Twelve impenetrable particles of unequal masses

Point particles of masses 2, 6, 4, 6, 3, 3, 1, 1, 1, 3, 2 and 3 keep that order in a hard box of length 1. H = −Σ(1/mᵢ)∂ᵢ², and ψ vanishes at every contact, so this is a billiard in a 12-simplex. Bound its ground energy E, in units of π².

Bounds are rounded outwards (lower ones down, upper ones up). Percentages come from the printed bounds.

Equal masses m are free fermions with E = 650/m, and adding mass lowers E, so 325/3 ≤ E ≤ 650.

Let s₀, …, s₁₂ be the gaps. Their product φ is positive, and its local energy Hφ/φ, whose minimum is a lower bound (Barta), is 1/(s₀s₁) + 1/(3s₁s₂) + 1/(2s₂s₃) + 1/(3s₃s₄) + 2/(3s₄s₅) + 2/(3s₅s₆) + 2/(s₆s₇) + 2/(s₇s₈) + 2/(s₈s₉) + 2/(3s₉s₁₀) + 1/(s₁₀s₁₁) + 2/(3s₁₁s₁₂). Apply AM–GM with the weights (8, 3, 5, 3, 6, 4, 8, 7, 8, 4, 6, 6)/68. The resulting monomial is least at s = (8, 11, 8, 8, 9, 10, 12, 15, 15, 12, 10, 12, 6)/136, so π²E ≥ 8×68³/(6⁶·7⁷·8⁴⁰·9⁹·10²⁰·11¹¹·12⁵⁰·15³⁰·16⁸·18¹⁸·20⁵)^(1/68), or E ≥ 177.2.

Dropping the kinetic energy of every (k + 1)-th particle turns it into a wall that may stand anywhere. A block between walls costs e/length², and by Hölder the blocks together cost at least (Σ∛e)³. Unequal blocks are triangles and tetrahedra, certified by finite elements. Their e and all cube roots are rounded down.

k | frozen particles | blocks' masses and e | cost
1 | 1, 3, 5, 7, 9, 11 | (6) 1/6; (6) 1/6; (3) 1/3; (1) 1; (3) 1/3; (3) 1/3 | (0.550 + 0.550 + 0.693 + 1 + 0.693 + 0.693)³ ≥ 72.98
1 | 2, 4, 6, 8, 10, 12 | (2) 1/2; (4) 1/4; (3) 1/3; (1) 1; (1) 1; (2) 1/2 | (0.793 + 0.629 + 0.693 + 1 + 1 + 0.793)³ ≥ 118.2
2 | 1, 4, 7, 10 | (6, 4) 1.031; (3, 3) 5/3; (1, 1) 5; (2, 3) 2.062 | (1.010 + 1.185 + 1.709 + 1.272)³ ≥ 138.6
2 | 2, 5, 8, 11 | (2) 1/2; (4, 6) 1.031; (3, 1) 3.111; (1, 3) 3.111; (3) 1/3 | (0.793 + 1.010 + 1.459 + 1.459 + 0.693)³ ≥ 158.6
2 | 3, 6, 9, 12 | (2, 6) 1.555; (6, 3) 1.214; (1, 1) 5; (3, 2) 2.062 | (1.158 + 1.066 + 1.709 + 1.272)³ ≥ 141.0
3 | 1, 5, 9 | (6, 4, 6) 2.662; (3, 1, 1) 10.12; (3, 2, 3) 5.325 | (1.385 + 2.163 + 1.746)³ ≥ 148.3
3 | 2, 6, 10 | (2) 1/2; (4, 6, 3) 3.506; (1, 1, 1) 14; (2, 3) 2.062 | (0.793 + 1.519 + 2.410 + 1.272)³ ≥ 215.3
3 | 3, 7, 11 | (2, 6) 1.555; (6, 3, 3) 3.752; (1, 1, 3) 10.12; (3) 1/3 | (1.158 + 1.553 + 2.163 + 0.693)³ ≥ 172.5
3 | 4, 8, 12 | (2, 6, 4) 4.173; (3, 3, 1) 7.330; (1, 3, 2) 8.346 | (1.609 + 1.942 + 2.028)³ ≥ 173.6

Each particle moves in k of its k + 1 rows, so E ≥ 72.98 + 118.2 ≥ 191.1, E ≥ (138.6 + 158.6 + 141.0)/2 ≥ 219.1 and E ≥ (148.3 + 215.3 + 172.5 + 173.6)/3 ≥ 236.5. From above, try Πsᵃ, with a power a for each gap.

gap | adjacent Σ1/m | a | Σ(1/m)/(2a − 1) | mean s
s₀ | 1/2 | 5/4 | 1/3 | 3.5/52.5 = 0.067
s₁ | 1/2 + 1/6 = 2/3 | 3/2 | 1/3 | 4/52.5 = 0.076
s₂ | 1/6 + 1/4 = 5/12 | 5/4 | 5/18 | 3.5/52.5 = 0.067
s₃ | 1/4 + 1/6 = 5/12 | 5/4 | 5/18 | 3.5/52.5 = 0.067
s₄ | 1/6 + 1/3 = 1/2 | 5/4 | 1/3 | 3.5/52.5 = 0.067
s₅ | 1/3 + 1/3 = 2/3 | 3/2 | 1/3 | 4/52.5 = 0.076
s₆ | 1/3 + 1 = 4/3 | 7/4 | 8/15 | 4.5/52.5 = 0.086
s₇ | 1 + 1 = 2 | 2 | 2/3 | 5/52.5 = 0.095
s₈ | 1 + 1 = 2 | 2 | 2/3 | 5/52.5 = 0.095
s₉ | 1 + 1/3 = 4/3 | 7/4 | 8/15 | 4.5/52.5 = 0.086
s₁₀ | 1/3 + 1/2 = 5/6 | 3/2 | 5/12 | 4/52.5 = 0.076
s₁₁ | 1/2 + 1/3 = 5/6 | 3/2 | 5/12 | 4/52.5 = 0.076
s₁₂ | 1/3 | 5/4 | 2/9 | 3.5/52.5 = 0.067

With Σ(2a + 1) = 52.5 and the fourth column's sum, Dirichlet's integral gives π²E ≤ 51.5×50.5×(481/90)/4. A polynomial factor improves on it:

degree | terms | E ≤ | excess over 236.5 | time
0 | 1 | 352.1 | 49% | 6 ms
1 | 13 | 344.2 | 46% | 8 ms
2 | 91 | 322.6 | 36% | 30 ms
3 | 455 | 312.9 | 32% | 0.8 s

So 236.5 ≤ E ≤ 312.9, where the lower bound is that of k = 3. The last trial state has the mean gaps (0.064, 0.071, 0.061, 0.062, 0.065, 0.073, 0.091, 0.105, 0.105, 0.091, 0.077, 0.077, 0.058).